Is there a gap in a four-state chain with the moves 00 ↔ 22 ↔ 33, 03 ↔ 10 and 12 ↔ 32?

Each site of an infinite chain has the states |0⟩, |1⟩, |2⟩, |3⟩, and H = Σhᵢ, where hᵢ acts on 2 consecutive sites as P₁ + P₂ + P₃ + P₄, with orthogonal projectors on
P₁: |00⟩ − |22⟩ − |33⟩
P₂: |03⟩ − 3|10⟩
P₃: 2|12⟩ − |32⟩
P₄: the span of |02⟩, |20⟩
Bound Δ, the infimum of the positive spectrum over all finite defects and domain walls between zero-energy states.

All bounds are rounded outwards (lower ones down, upper ones up). The percentage after “at least” comes from the printed bounds, and is rounded down.

Up to period 3, the repeating patterns on which no term acts are 1, 13, 013 and 113.

Upper bounds. H maps a finite defect in such patterns only to other shapes and positions of it, and any positive level among these is at least Δ. A search of hundreds of defects for low levels gave these examples:
- …111 202 111… and …111 3202 111… form a closed class, which stays in place. On it 5H = [[14,−2], [−2,11]]. Here the lowest level is 2.
- …111 302 111… cannot move. On it H = 1.
- …111 3012 111…, …111 3032 111… and …111 3102 111… form a closed class, which stays in place. On it 10H = [[8,−4,0], [−4,3,−3], [0,−3,19]]. Here the lowest level is (5 − √23)/5 ≤ 0.04084.
- …111 002 111… reaches more than 1000 shapes. Keeping 3, 10, 40, 200, 1000 of them, always adding the narrowest neighbour (widths up to 3, 4, 5, 6, 7), and minimizing ⟨H²⟩/⟨H⟩, which ignores zero modes, gives Δ ≤ 0.828, 0.179, 0.0136, 0.0109, 0.0103.

On 3 sites, h₁+h₂ splits the strings on which it acts into connected classes. Those with the lowest nonzero levels are:
000 022 033 103 110 220 330: [[20,−10,−10,0,0,−10,−10], [−10,40,10,0,0,0,0], [−10,10,13,−9,0,0,0], [0,0,−9,30,−9,0,0], [0,0,0,−9,27,0,0], [−10,0,0,0,0,40,10], [−10,0,0,0,0,10,10]]/30, characteristic polynomial x(900x⁶ − 5400x⁵ + 12689x⁴ − 14756x³ + 8807x² − 2502x + 253), eigenvalues 0, 0.216, 0.544, 0.720, 1.28, …
001 221 331: [[1,−1,−1], [−1,1,1], [−1,1,1]]/3, eigenvalues 0 (×2), 1
002 200 222 233 312 332: [[20,0,−5,0,0,−5], [0,20,−5,−5,0,0], [−5,−5,10,5,0,5], [0,−5,5,5,0,0], [0,0,0,0,12,−6], [−5,0,5,0,−6,8]]/15, characteristic polynomial x(x − 1)(45x⁴ − 180x³ + 232x² − 104x + 13), eigenvalues 0, 0.204, 0.541, 1, 1.46, …
the 10 strings connected to 003: eigenvalues 0 (×4), 0.220, 0.597, 0.918, 1.08, …
012 032 102: [[8,−4,0], [−4,3,−3], [0,−3,19]]/10, characteristic polynomial (x − 1)(25x² − 50x + 2), eigenvalues (5 − √23)/5, 1, (5 + √23)/5
021 (and 3 more with this spectrum): 1
031 101 (and 5 more with this spectrum): [[1,−3], [−3,9]]/10, eigenvalues 0, 1
203 210: [[11,−3], [−3,9]]/10, characteristic polynomial 10x² − 20x + 9, eigenvalues (10 − √10)/10, (10 + √10)/10

Lower bounds. Let εₘ be the least nonzero level of m consecutive terms with open ends. Terms more than 1 apart commute, so their products are ≥ 0, and ‖h‖ ≤ 1. Squaring the block and adding its translates, as Knabe did, then gives Δ ≥ (mεₘ − 1)/(m − 1), which no length below makes positive. A semidefinite program also looks for a γ for which H² − γH splits into positive m-term pieces and positive distant products, so Δ ≥ γ.
m | largest matrix | εₘ ≥ | in the class of | unknowns in the program | γ | seconds
2 | 10 | 0.0408 | 012 | 5 | fails (≈ −0.57) | 0.05
3 | 35 | 0.0222 | 0012 | 82 | fails (≈ −0.13) | 0.2
4 | 112 | 0.0117 | 00002 | 1285 | fails (≈ −0.053) | 2

So Δ ≤ 0.0103, and none of these lower bounds is positive. The level ε₄ exceeds Δ by at least 13%.